Young-diagram inequalities for the SU(3) distorted diamond chain

For each n ∈ ℤ, the sites aₙ, bₙ and cₙ have three states (colours), P swaps two sites, and

H = Σₙ [2 [P(aₙ, bₙ) + P(cₙ, aₙ₊₁)] + P(bₙ, cₙ) − 4 [P(aₙ, cₙ) + P(bₙ, aₙ₊₁)]].

Bound the ground-state energy per cell, e, in exact rationals.

Bounds and percentage ranges are rounded outwards (lower ends down, upper ends up). The gap and percentages come from the printed bounds.

Averaged over n, let x = ⟨P(aₙ, bₙ) + P(cₙ, aₙ₊₁)⟩/2, y = ⟨P(bₙ, cₙ)⟩ and z = ⟨P(aₙ, cₙ) + P(bₙ, aₙ₊₁)⟩/2, so that e = 4x + y − 8z. A block here is two groups of sites, with one coupling inside each and one between them. The sum P(A) of all swaps in a group equals Σ(column − row) over the boxes of its Young diagram, which has at most three rows and is written by row lengths. The swaps across are P(A; B) = P(A ∪ B) − P(A) − P(B), and α⊗β → γ gives the diagrams of A, B and A ∪ B. A block's lowest level, averaged over its images under the lattice's symmetries, is a linear inequality on the means, and a linear program combines these.

Single bonds give x ≥ −1, y ≥ −1 and z ≤ 1, so e ≥ −4 − 1 − 8 = −13.

Blocks of three sites:
- 2P(a₁, c₁; b₁) − P(a₁, c₁) is least for [11]⊗[1] → [111], at 2(−3 + 1) − (−1) = −3, tied with [2]⊗[1] → [21], so 2x + 2y − z ≥ −3 (the last optimum had −5).
Then e = 3x + (1/2)(2x + 2y − z) − (15/2)z ≥ −3 − 3/2 − 15/2 = −12. An optimal point is x = −1, y = 0, z = 1. Such blocks of four, five or six gain nothing in x, y and z alone.

All two-group blocks of up to six among seven consecutive sites (ordered a₁, b₁, c₁, a₂, …), with 12 unknowns, stay at −12.

From above, take products of antisymmetrized blocks. A swap is −1 inside one, and between blocks its mean is the chance of equal colours. Periods of 1, 2, 3 and 4 cells were searched.
- Single sites, repeated every two cells: give colour 1 to a₁, c₁, b₂ and colour 2 to b₁, a₂, c₂. Then x = 0, y = 0 and z = 1, so e ≤ −8.
- Pairs: nothing lower was found.
- Up to three sites: nothing lower was found.

Numerically, weighted clusters of 9 sites certify e ≥ −10.028 (3 s for the best cluster tried), and a matrix-product state of bond dimension 32 certifies e ≤ −9.698 (2 s). The gap between the rational bounds −12 and −8 is 4.00, about 46% of the best upper bound's depth below the infinite-temperature energy of −1. By the numerical bounds, the rational lower bound's own error is 49 to 58% of that gap.

The matrix-product state has x = −0.469, y = −0.278 and z = 0.943 (uncertified). Its excess over −12 is the sum of each inequality's slack times its multiplier:

inequality | slack | multiplier | product
x ≥ −1 | 0.531 | 3 | 1.593
2x + 2y − z ≥ −3 | 0.563 | 1/2 | 0.282
z ≤ 1 | 0.057 | 15/2 | 0.428

These products, from the rounded means, add up to 2.303.

With coupling J on the z bonds, e = 4x + y + 2Jz. Other blocks then matter too:
- P(a₁, a₂; b₁, c₁) is least for [11]⊗[2] → [211], at −2 + 1 − 1 = −2, tied with [2]⊗[11] → [211] and [2]⊗[2] → [22], so x + z ≥ −1.

J | optimal x, y, z | e ≥
−8 to −1/4 | −1, 0, 1 | −4 + 2J
−1/4 to 0 | −1, −1/2, 0 | −9/2